Entropy of a five-state model with exclusions on the square lattice

Each site of the infinite square lattice is in one of the states a, b, c, d, e. Nearest neighbours may not form the pairs be, cc, cd, dd or de, in either order. All allowed configurations have weight 1. Bound κ = lim Z^(1/N), where Z sums these weights on a rectangle of N sites with free boundaries. The entropy per site is ln κ.

Bounds are rounded outwards (lower ones down, upper ones up), and the gaps between them come from the printed numbers.

Let λₙ and μₙ be the growth factors of Z per row on an open strip and on a cylinder, with rows of n sites. Building Z column by column instead uses a matrix S that is symmetric, because the weights are mirror symmetric. Rayleigh's principle for S, with half of a strip as trial vector, gives κ^(n−m) ≥ λₙ/λₘ for odd m < n, and tr Sⁿ gives κⁿ ≤ μₙ for even n (Calkin–Wilf).

Each growth factor is the top eigenvalue of a transfer matrix T. Rows equivalent under spatial symmetry form one class. Entry (i, j) sums the weights of all rows of class j that can follow one of class i. Rows that are forbidden, or that nothing can follow, are left out.

Strip of 1, on a, b, c, d, e: T = [1 1 1 1 1; 1 1 1 1 0; 1 1 0 0 1; 1 1 0 0 0; 1 0 1 0 1] has the characteristic factor x⁴ − 3x³ − 4x² + 5x + 4, so λ₁ ≈ 3.6386.
Strip of 2, on aa, ab, ac, ad, ae, bb, bc, bd, ce, ee: T = [1 2 2 2 2 1 2 2 2 1; 1 2 2 2 1 1 2 2 1 0; 1 2 1 1 2 1 1 1 1 1; 1 2 1 1 1 1 1 1 0 0; 1 1 2 1 2 0 1 0 2 1; 1 2 2 2 0 1 2 2 0 0; 1 2 1 1 1 1 1 1 1 0; 1 2 1 1 0 1 1 1 0 0; 1 1 1 0 2 0 1 0 1 1; 1 0 2 0 2 0 0 0 2 1] maps (49, 42, 36, 29, 32, 37, 31, 26, 24, 23) to (549, 470, 403, 324, 358, 414, 348, 292, 269, 256), so 256/23 ≤ λ₂ ≤ 292/26. Numerically, λ₂ ≈ 11.197. Closing it changes nothing, so μ₂ = λ₂.
Cylinder of 3, on aaa, aab, aac, aad, aae, abb, abc, abd, ace, aee, bbb, bbc, bbd, cee, eee: T = [1 3 3 3 3 3 6 6 6 3 1 3 3 3 1; 1 3 3 3 2 3 6 6 4 1 1 3 3 1 0; 1 3 2 2 3 3 4 4 4 3 1 2 2 2 1; 1 3 2 2 2 3 4 4 2 1 1 2 2 0 0; 1 2 3 2 3 1 4 2 6 3 0 1 0 3 1; 1 3 3 3 1 3 6 6 2 0 1 3 3 0 0; 1 3 2 2 2 3 4 4 3 1 1 2 2 1 0; 1 3 2 2 1 3 4 4 1 0 1 2 2 0 0; 1 2 2 1 3 1 3 1 4 3 0 1 0 2 1; 1 1 3 1 3 0 2 0 6 3 0 0 0 3 1; 1 3 3 3 0 3 6 6 0 0 1 3 3 0 0; 1 3 2 2 1 3 4 4 2 0 1 2 2 0 0; 1 3 2 2 0 3 4 4 0 0 1 2 2 0 0; 1 1 2 0 3 0 2 0 4 3 0 0 0 2 1; 1 0 3 0 3 0 0 0 6 3 0 0 0 3 1] maps (54, 47, 42, 36, 35, 43, 37, 33, 28, 25, 40, 34, 31, 20, 20) to (1641, 1440, 1282, 1081, 1065, 1304, 1129, 993, 841, 765, 1213, 1021, 930, 611, 608), so 930/31 ≤ μ₃ ≤ 1440/47. Numerically, μ₃ ≈ 30.328.

Each eigenvalue lies between a Rayleigh quotient and the largest ratio (Tv)ᵢ/vᵢ of a positive vector (Collatz–Wielandt), and what follows uses those enclosures unrounded, or the exact values. The table takes the best m, and gives the least gap so far in ln κ over the entropy, Δ ≈ 1.14 per site. The time at n = 5 includes finding μ₅.
n | m | κ ≥ | κ ≤ | gap/Δ | time
2 | 1 | 3.0771 | 3.3462 | 7.4% | <0.01 s
3 | 1 | 3.1012 | – | 6.7% | <0.01 s
4 | 3 | 3.1246 | 3.1395 | 0.42% | 0.02 s
5 | 3 | 3.1253 | – | 0.40% | 0.09 s
6 | 5 | 3.1265 | 3.1282 | 0.048% | 0.5 s
7 | 5 | 3.1266 | – | 0.045% | 0.6 s
8 | 7 | 3.12681 | 3.12703 | 0.0062% | 16 s

Parity matters here: μ₃^(1/3) = 3.1185 is below κ. The trial vector may also weight the states a, b, c, d, e along each side of the strip: (9, 8, 7, 6, 6) lifts √(λ₃/λ₁) from 3.10127 to 3.12603, and (4, 4, 3, 3, 3) lifts √(λ₅/λ₃) from 3.12537 to 3.12683.

Altogether 3.12683 ≤ κ ≤ 3.12703, so 1.140019 ≤ ln κ ≤ 1.140084. With activities exp(∓0.02) for state a, μ₈ gives κ ≤ 3.10098 and κ ≤ 3.15357. By convexity, with κ ≥ 3.12683, its share ρ of the sites obeys 0.415 ≤ ρ ≤ 0.426.